The zero-point energy of springs on an infinite decorated chain of three sites per cell

Each site has a position x and a momentum p = −i∂/∂x. H is the sum of h over all shifts of the site numbers by multiples of 3. Enclose the ground-state energy per cell, e₀, for
  (a) 2h = p₁² + p₂² + p₃² + 4x₁² + 4x₂² + 4x₃² + 3(x₁ − x₂)² + 3(x₁ − x₃)² + 3(x₁ − x₄)² + 3(x₂ − x₃)² + 3(x₂ − x₄)²
  (b) 2h = p₁² + p₂² + p₃² + 4x₁² + 4x₂² + 4x₃² + (x₁ − x₂)² + (x₁ − x₃)² + (x₁ − x₄)² + 2(x₂ − x₃)² + (x₂ − x₄)²

Bounds are rounded outwards (lower ones down, upper ones up), and the rounded matrix W has its diagonal lowered where the proof needs it. Percentages come from the rounded numbers as printed.

(a) The potential is xᵀKx/2, with K = {K₁₁ = 19, K₁₂ = −3, K₁₃ = −3, K₁₄ = −3, K₂₂ = 13, K₂₃ = −3, K₂₄ = −3, K₃₃ = 10}, symmetric and periodic, with traces taken per cell. Dropping the springs gives e₀ ≥ 3, and a product of Gaussians gives e₀ ≤ ½Σ√Kᵢᵢ = √10/2 + √13/2 + √19/2 ≤ 5.5634. The exact answer is ½ tr √K, so let W be a rounded, symmetric √K. With A = ∇ + Wx and R = K − W², 2H = A†·A + ΣWᵢᵢ + xᵀRx. If R is diagonally dominant then R ⪰ 0, and ½ tr W is a lower bound. The energy of the state exp(−xᵀWx/2) exceeds that by ¼ tr(RW⁻¹), which is at most (tr R)/(4w) if W ⪰ w > 0.

Keeping only the diagonal and the bonds, take W = {W₁₁ = 3.9, W₁₂ = −0.4, W₁₃ = −0.4, W₁₄ = −0.4, W₂₂ = 3.2, W₂₃ = −0.5, W₂₄ = −0.4, W₃₃ = 2.8}.
Then R = {R₁₁ = 2.99, R₁₂ = −0.52, R₁₃ = −0.52, R₁₄ = −0.04, R₁₅ = −0.16, R₁₆ = −0.16, R₁₇ = −0.16, R₂₂ = 2.19, R₂₃ = −0.16, R₂₄ = −0.32, R₂₅ = −0.16, R₂₆ = −0.16, R₂₇ = −0.16, R₃₃ = 1.75, R₃₄ = −0.36}, whose diagonal dominates by 0.39, 0.39, 0.39. So e₀ ≥ 4.95. Gershgorin's discs give w = 1.9, and e₀ ≤ 4.95 + 6.93/(4·1.9) = 891/152 ≤ 5.8619, which does not improve on the earlier upper bound.

Take W = {W₁₁ = 4.16, W₁₂ = −0.44, W₁₃ = −0.44, W₁₄ = −0.38, W₁₅ = −0.02, W₁₆ = −0.02, W₁₇ = −0.02, W₂₂ = 3.42, W₂₃ = −0.48, W₂₄ = −0.42, W₂₅ = −0.04, W₂₆ = −0.04, W₂₇ = −0.02, W₃₃ = 2.98, W₃₄ = −0.06}.
Then R = {R₁₁ = 0.8364, R₁₂ = −0.062, R₁₃ = −0.1168, R₁₄ = −0.0908, R₁₅ = −0.0512, R₁₆ = −0.0528, R₁₇ = 0.0036, R₁₈ = −0.0172, R₁₉ = −0.0172, R₁,₁₀ = −0.0156, R₁,₁₁ = −0.0004, R₁,₁₂ = −0.0004, R₁,₁₃ = −0.0004, R₂₂ = 0.6976, R₂₃ = −0.1488, R₂₄ = −0.0564, R₂₅ = 0.0524, R₂₆ = 0.042, R₂₇ = −0.036, R₂₈ = −0.0188, R₂₉ = −0.0188, R₂,₁₀ = −0.0168, R₂,₁₁ = −0.0004, R₂,₁₂ = −0.0004, R₂,₁₃ = −0.0004, R₃₃ = 0.69, R₃₄ = 0.0584, R₃₅ = −0.0544, R₃₆ = −0.0544, R₃₇ = −0.0412, R₃₈ = −0.0012, R₃₉ = −0.0012, R₃,₁₀ = −0.0012}, whose diagonal dominates by 0.0872, 0.0484, 0.0252. So e₀ ≥ 5.28. Gershgorin's discs give w = 1.92, and e₀ ≤ 5.28 + 2.224/(4·1.92) ≤ 5.5696, which does not improve on the earlier upper bound.

Hence 5.28 ≤ e₀ ≤ 5.5634, a gap of 11% of the upper bound on what the springs add (5.5634 − 3 = 2.5634). Numerically (uncertified) e₀ ≈ 5.4361, so the lower bound has 55% of the slack.

(b) Now K = {K₁₁ = 9, K₁₂ = −1, K₁₃ = −1, K₁₄ = −1, K₂₂ = 8, K₂₃ = −2, K₂₄ = −1, K₃₃ = 7}. Without springs, e₀ ≥ 3, and a product of Gaussians gives e₀ ≤ ½Σ√Kᵢᵢ = 3/2 + √2 + √7/2 ≤ 4.2371.

Take W = {W₁₁ = 2.8, W₁₂ = −0.2, W₁₃ = −0.2, W₁₄ = −0.2, W₂₂ = 2.7, W₂₃ = −0.4, W₂₄ = −0.2, W₃₃ = 2.5}.
Then R = {R₁₁ = 0.96, R₁₂ = −0.02, R₁₃ = −0.02, R₁₄ = 0.08, R₁₅ = −0.04, R₁₆ = −0.04, R₁₇ = −0.04, R₂₂ = 0.47, R₂₃ = 0.04, R₂₄ = 0.06, R₂₅ = −0.04, R₂₆ = −0.04, R₂₇ = −0.04, R₃₃ = 0.55, R₃₄ = −0.12}, whose diagonal dominates by 0.38, 0.15, 0.29. So e₀ ≥ 4. Gershgorin's discs give w = 1.8, and e₀ ≤ 4 + 1.98/(4·1.8) = 4.275, which does not improve on the earlier upper bound.

Take W = {W₁₁ = 2.85, W₁₂ = −0.2, W₁₃ = −0.2, W₁₄ = −0.2, W₂₂ = 2.7, W₂₃ = −0.4, W₂₄ = −0.2, W₃₃ = 2.55}.
Then R = {R₁₁ = 0.6775, R₁₂ = −0.01, R₁₄ = 0.1, R₁₅ = −0.04, R₁₆ = −0.04, R₁₇ = −0.04, R₂₂ = 0.47, R₂₃ = 0.06, R₂₄ = 0.07, R₂₅ = −0.04, R₂₆ = −0.04, R₂₇ = −0.04, R₃₃ = 0.2975, R₃₄ = −0.12}, whose diagonal dominates by 0.0775, 0.13, 0.0375. So e₀ ≥ 4.05. Gershgorin's discs give w = 1.85, and e₀ ≤ 4.05 + 1.445/(4·1.85) = 6283/1480 ≤ 4.2453, which does not improve on the earlier upper bound.

Hence 4.05 ≤ e₀ ≤ 4.2371, a gap of 15% of the upper bound on what the springs add (4.2371 − 3 = 1.2371). Numerically e₀ ≈ 4.1868, so the lower bound has 73% of the slack.